An electron in a layer with an electric field and a magnetic field: hypervirial bounds

In effective atomic units, H = −½ d²/dz² + 5z + 0.125z² acts in the 1D continuum region 0 < z < 2, with ψ = 0 on both walls. The electric force is 5, towards the left wall. A magnetic field B = 0.5 lies in the plane of the walls, and the momentum along them centres its parabola at z = 0. Use moments of the density to locate E, the second level, and its force on the wall at z = R = 2, meaning −∂E/∂R at fixed potential.

Bounds, including intermediate ones, are rounded outwards (lower ones down, upper ones up). Gaps come from the printed numbers.

With z = 2x and e = 8E, u = ψ obeys −u″ + Qu = eu, where Q = 80x + 4x². Let ∫u² dx = 1 and w = u′(1)². For g(0) = 0, the commutator with g∂ + ∂g gives ⟨Dg⟩ = g(1)w, where Dg = ½g‴ + 2(e − Q)g′ − Q′g. So
  g = x: w = 2e − 240⟨x⟩ − 16⟨x²⟩
  g = x²: w = 4e⟨x⟩ − 400⟨x²⟩ − 24⟨x³⟩
  g = x³: w = 6e⟨x²⟩ + 3 − 560⟨x³⟩ − 32⟨x⁴⟩
  g = x⁴: w = 8e⟨x³⟩ + 12⟨x⟩ − 720⟨x⁴⟩ − 40⟨x⁵⟩
  g = x⁵: w = 10e⟨x⁴⟩ + 30⟨x²⟩ − 880⟨x⁵⟩ − 48⟨x⁶⟩
  g = x⁶: w = 12e⟨x⁵⟩ + 60⟨x³⟩ − 1040⟨x⁶⟩ − 56⟨x⁷⟩
  g = x⁷: w = 14e⟨x⁶⟩ + 105⟨x⁴⟩ − 1200⟨x⁷⟩ − 64⟨x⁸⟩
  g = x⁸: w = 16e⟨x⁷⟩ + 168⟨x⁵⟩ − 1360⟨x⁸⟩ − 72⟨x⁹⟩
If Dg > 0 inside and g(1) ≤ 0, the two sides have opposite signs, so no level has that e. Dg is linear in e, so checking two energies excludes all between. The windows below are placed knowing the levels, from local-energy bounds.

g = −12x² + 98x³ − 289x⁴ + 405x⁵ − 276x⁶ + 74x⁷ has g(1) = 0 and
  Dg = e(−48x + 588x² − 2312x³ + 4050x⁴ − 3312x⁵ + 1036x⁶) + 294 − 3468x + 16950x² − 71152x³ + 212714x⁴ − 344840x⁵ + 267600x⁶ − 73344x⁷ − 4736x⁸.
At e = 56 that is 294 − 6156x + 49878x² − 200624x³ + 439514x⁴ − 530312x⁵ + 325616x⁶ − 73344x⁷ − 4736x⁸, which stays above 0.8 on 0 < x < 1, coming closest near x = 0.47.
At e = 59 that is 294 − 6300x + 51642x² − 207560x³ + 451664x⁴ − 540248x⁵ + 328724x⁶ − 73344x⁷ − 4736x⁸, which stays above 0.54 on 0 < x < 1, coming closest near x = 0.51.
This excludes 56 ≤ e ≤ 59.

g = 3x − 48x² − 129x³ + 2093x⁴ − 6557x⁵ + 9158x⁶ − 6121x⁷ + 1601x⁸ has g(1) = 0 and
  Dg = e(6 − 192x − 774x² + 16744x³ − 65570x⁴ + 109896x⁵ − 85694x⁶ + 25616x⁷) − 387 + 24396x − 177558x² + 622872x³ − 2145537x⁴ + 5955408x⁵ − 9209584x⁶ + 6832352x⁷ − 1785616x⁸ − 115272x⁹.
At e = 65 that is 3 + 11916x − 227868x² + 1711232x³ − 6407587x⁴ + 13098648x⁵ − 14779694x⁶ + 8497392x⁷ − 1785616x⁸ − 115272x⁹, which stays above 2.9 on 0 < x < 1, coming closest near x = 0.
At e = 68 that is 21 + 11340x − 230190x² + 1761464x³ − 6604297x⁴ + 13428336x⁵ − 15036776x⁶ + 8574240x⁷ − 1785616x⁸ − 115272x⁹, which stays above 3.8 on 0 < x < 1, coming closest near x = 0.77.
This excludes 65 ≤ e ≤ 68.

Local-energy bounds show that the second level is the only one between e = 68 and 107, with the next Δ ≈ 49.2 higher. For each degree of g, linear programs extend chains of excluded windows inwards from those two values until the steps become small, each aimed part of the way to the known level and checked exactly. On what is left, any g with g(1) = 1 puts w between the extremes of Dg.
degree | new windows | e ≥ | e ≤ | gap/Δ | w ≥ | w ≤ | seconds
4 | 0 | 68 | 107 | 0.79 | – | – | 0.04
6 | 0 | 68 | 107 | 0.79 | – | – | 0.06
8 | 1 | 69 | 107 | 0.77 | – | – | 0.09
10 | 3 | 74 | 107 | 0.67 | – | – | 0.2
12 | 10 | 80.9 | 87.1 | 0.13 | 32 | 43 | 0.4
14 | 12 | 82.02 | 82.42 | 0.0081 | 33.85 | 34.50 | 0.6
16 | 12 | 82.205 | 82.244 | 7.9e-4 | 34.151 | 34.213 | 0.7
The best of these give 10.2756 ≤ E ≤ 10.2805, and the force w/(2R³) = w/16 lies between 2.1344 and 2.1384.

The eigenfunction has e ≈ 82.22, ⟨x⟩ ≈ 0.5208 and ⟨x²⟩ ≈ 0.3293 (uncertified), so the first relation reads w ≈ 164.44 − 124.99 − 5.27 ≈ 34.2.